Weighted clusters for the SU(4) Heisenberg model on the anisotropic kagome lattice, J = (0.4, 1)

SU(4) spins, each with four colours, sit on the infinite anisotropic kagome lattice. Its 2D cell has three sites (A, B1, B2), and B1(0,1) is B1 shifted by (0,1) cells. Each cell's six bonds form two symmetry classes:
class 1, J₁ = 0.4: A–B1, A–B1(0,1), A–B2, A–B2(−1,1) (making a connected net)
class 2, J₂ = 1: B1–B2, B1–B2(−1,0) (making chains)
H = Σ J Pᵢⱼ counts each bond once. Pᵢⱼ swaps two sites' colours. Bound the ground-state energy per site, e.

Bounds are rounded outwards (lower ones down, upper ones up), and a tiny safety margin can shift even round values. Unless stated otherwise, gaps and percentages come from the printed numbers.

Let p₁, p₂ be the means of ⟨P⟩ over each class. Then e = (8/15)p₁ + (2/3)p₂. The contents of Young diagrams with at most four rows show p₂ ≥ −1 on a bond and 2p₁ + 2p₂ ≥ −3 on a four-arm star (B1, A, B2, A(0,−1), B2(−1,0)). Multiplying by 2/15 and 4/15 and summing gives e ≥ −0.9334.

Any state bounds e from above. These repeat a unit along the given cell vectors, perhaps with commuting or disjoint gates on top, so that interval arithmetic can evaluate them on the infinite lattice.
optimized unit | repeated by | e ≤
three unentangled spins | (1,0) (0,1) | 10⁻⁶
one 8-site and one 7-site cluster | (2,1) (1,−2) | −0.5588
one 8-site and one 7-site cluster joined by four 2-site gates | (2,1) (1,−2) | −0.5700

For Anderson's cluster bound, spread one cell's total couplings, 1.6 for p₁ and 2 for p₂, over the matching terms in a cluster, to make an operator W. Averaged over its symmetry copies, ⟨W⟩ = 3e in the ground state, so e ≥ λ/3 for its lowest eigenvalue λ. The weights can be tuned, and other terms added with weights that cancel over equivalent places, since neither changes that average. These are five of 38 clusters tried with tuned weights, each the best trade-off of bound and simplicity in its size range, except IV, picked as a weaker contrast:
I, B1 with its four neighbours: B1, A, A(0,−1), B2, B2(−1,0)
II, a triangle with four of its six neighbours: A, B1, B2, A(0,−1), A(1,−1), B1(1,0), B2(−1,0)
III, a class-1 bond with its five neighbours and one further site: A, B1, B2, B2(−1,1), B1(0,1), B2(−1,0), A(0,−1), B1(1,0)
IV, a hexagon with two of its six neighbours: A, B2, B1(1,0), A(1,0), B2(0,1), B1(0,1), A(0,1), A(1,−1)
V, a class-1 bond with its five neighbours and three further sites: A, B1, B2, B2(−1,1), B1(0,1), B2(−1,0), A(0,−1), A(1,−1), B1(1,0), A(−1,0)

The table has certified lower bounds on e, with the number of free weights in brackets. The gap is from a row's best bound to the best trial state's energy, relative to 0.8700, that state's depth below the infinite-temperature energy 0.3.
cluster | sites | bonds by class | equal weights | tuned weights | added pair terms | added three-site terms | gap | seconds
I | 5 | 4+2 | −1.0001 | −0.9334 (1) | none free | none free | 42% | 0.2
II | 7 | 6+3 | −0.9023 | −0.7963 (3) | −0.7955 (4) | −0.7943 (8) | 26% | 0.6
III | 8 | 6+4 | −0.9293 | −0.8106 (8) | −0.8055 (15) | −0.8028 (37) | 27% | 1
IV | 8 | 8+2 | −1.0773 | −0.9751 (1) | none free | none free | 47% | 0.5
V | 10 | 9+4 | −0.9265 | −0.7692 (11) | −0.7647 (29) | not run | 22% | 7
On V, tuned weights close 44% of the gap from −0.9265 and added pair terms 1.3%. The 7 sites of II beat the 8 of IV by 0.1808.

Number the sites of V from 1 to 10. Each row's terms share its weight evenly.
for | terms | equal weight | mean in a ground state of that W | tuned weight
p₁ | 1–2 | 8/45 | 0.035 | 0.35
p₁ | 1–3 | 8/45 | −0.166 | 0.328
p₁ | 1–4 | 8/45 | −0.934 | 0.092
p₁ | 1–5 | 8/45 | −0.934 | 0.092
p₁ | 2–7 | 8/45 | −0.807 | 0.398
p₁ | 3–8 | 8/45 | −0.808 | 0.389
p₁ | 6–7 | 8/45 | −0.993 | −0.035
p₁ | 6–10 | 8/45 | −0.895 | 0.025
p₁ | 8–9 | 8/45 | −0.981 | −0.039
p₂ | 2–3 | 0.5 | −0.474 | 0.91
p₂ | 2–6 | 0.5 | −0.872 | 0.557
p₂ | 3–9 | 0.5 | −0.908 | 0.526
p₂ | 4–5 | 0.5 | −1.000 | 0.007
Equal weights let p₁ be −0.993 on 6–7 but 0.035 on the equivalent 1–2. Tuning gives these two terms the weights −0.035 and 0.35, and both means become −0.515 in a mixture of the tuned W's lowest states. For the Young diagrams [3,3,2,2], [6,2,1,1], [3,3,3,1], [5,2,2,1], [4,2,2,2], W's lowest levels are −2.3075, −2.3074, −2.3074, −2.3072, −2.3060, and no other sector goes below the least of them. With these rounded weights, interval Cholesky factorization proves W ≥ −2.3075, so e ≥ −0.7692.

That optimum still tells apart operators that the lattice makes equivalent. Added terms equalize the sets (a), (b) and (c) in turn, each the best of up to four tried, using ten of the 18 further free weights.
set | added terms | mean just before its turn | weight
(a) | P on 1–7 | 0.448 | 0.007
(a) | P on 1–8 | 0.436 | 0.002
(a) | P on 7–10 | −0.496 | −0.009
(b) | P on 1–6 | 0.037 | −0.022
(b) | P on 1–9 | −0.013 | −0.032
(b) | P on 2–8 | 0.121 | 0.017
(b) | P on 2–10 | 0.100 | 0.025
(b) | P on 3–7 | 0.110 | 0.012
(b) | P on 4–10 | 0.040 | 0
(c) | P on 3–10 | 0.283 | −0.006
(c) | P on 5–10 | 0.077 | −0.006
(c) | P on 6–8 | 0.415 | 0.006
(c) | P on 7–9 | 0.487 | 0.006
The 13 earlier weights are now 0.365, 0.35, 0.091, 0.092, 0.37, 0.353, −0.02, 0.038, −0.039, 0.869, 0.582, 0.551, −0.002. With this rounding, W ≥ −2.2961, so e ≥ −0.7654, a gain of 0.0038. With unrounded weights, the three steps bring 65%, 20% and 15% of the gain. The table's −0.7647 comes from a separate certificate, with all 29 free weights tuned to seven decimals.

The best lower bound is the table's entry for V with added pair terms, whose certificate isn't printed. So −0.7647 ≤ e ≤ −0.5700, which is 0.5700 to 0.7647 below the unentangled state's 0.
uncertified mean | optimum of cluster V | best trial state | difference × coefficient in e
p₁ | −0.5267 | −0.3011 | 0.1203
p₂ | −0.7256 | −0.6143 | 0.0742
The last column adds up to 0.1945, which differs from cluster V's gap of 0.1947 owing to rounding.

Retuning cluster II, without added terms, at other values of J₁ gives these bounds, beside its uncertified means:
J₁ | e ≥ | p₁ | p₂
−0.2 | −0.7559 | 0.39 | −0.98
0 | −0.6667 | 0.25 | −1.00
0.2 | −0.6505 | −0.25 | −0.88
0.6 | −1.0162 | −0.85 | −0.51
0.8 | −1.2434 | −0.86 | −0.50
1.2 | −1.7019 | −0.86 | −0.48
Used as a trial state at another J₁, the original ground state has energy e + ((4/3)p₁)(J₁ − 0.4), which can't be below that row's bound. Since e ≤ −0.5700, J₁ = 0 gives p₁ ≤ (−0.6667 + 0.5700)/(−8/15) ≤ 0.182.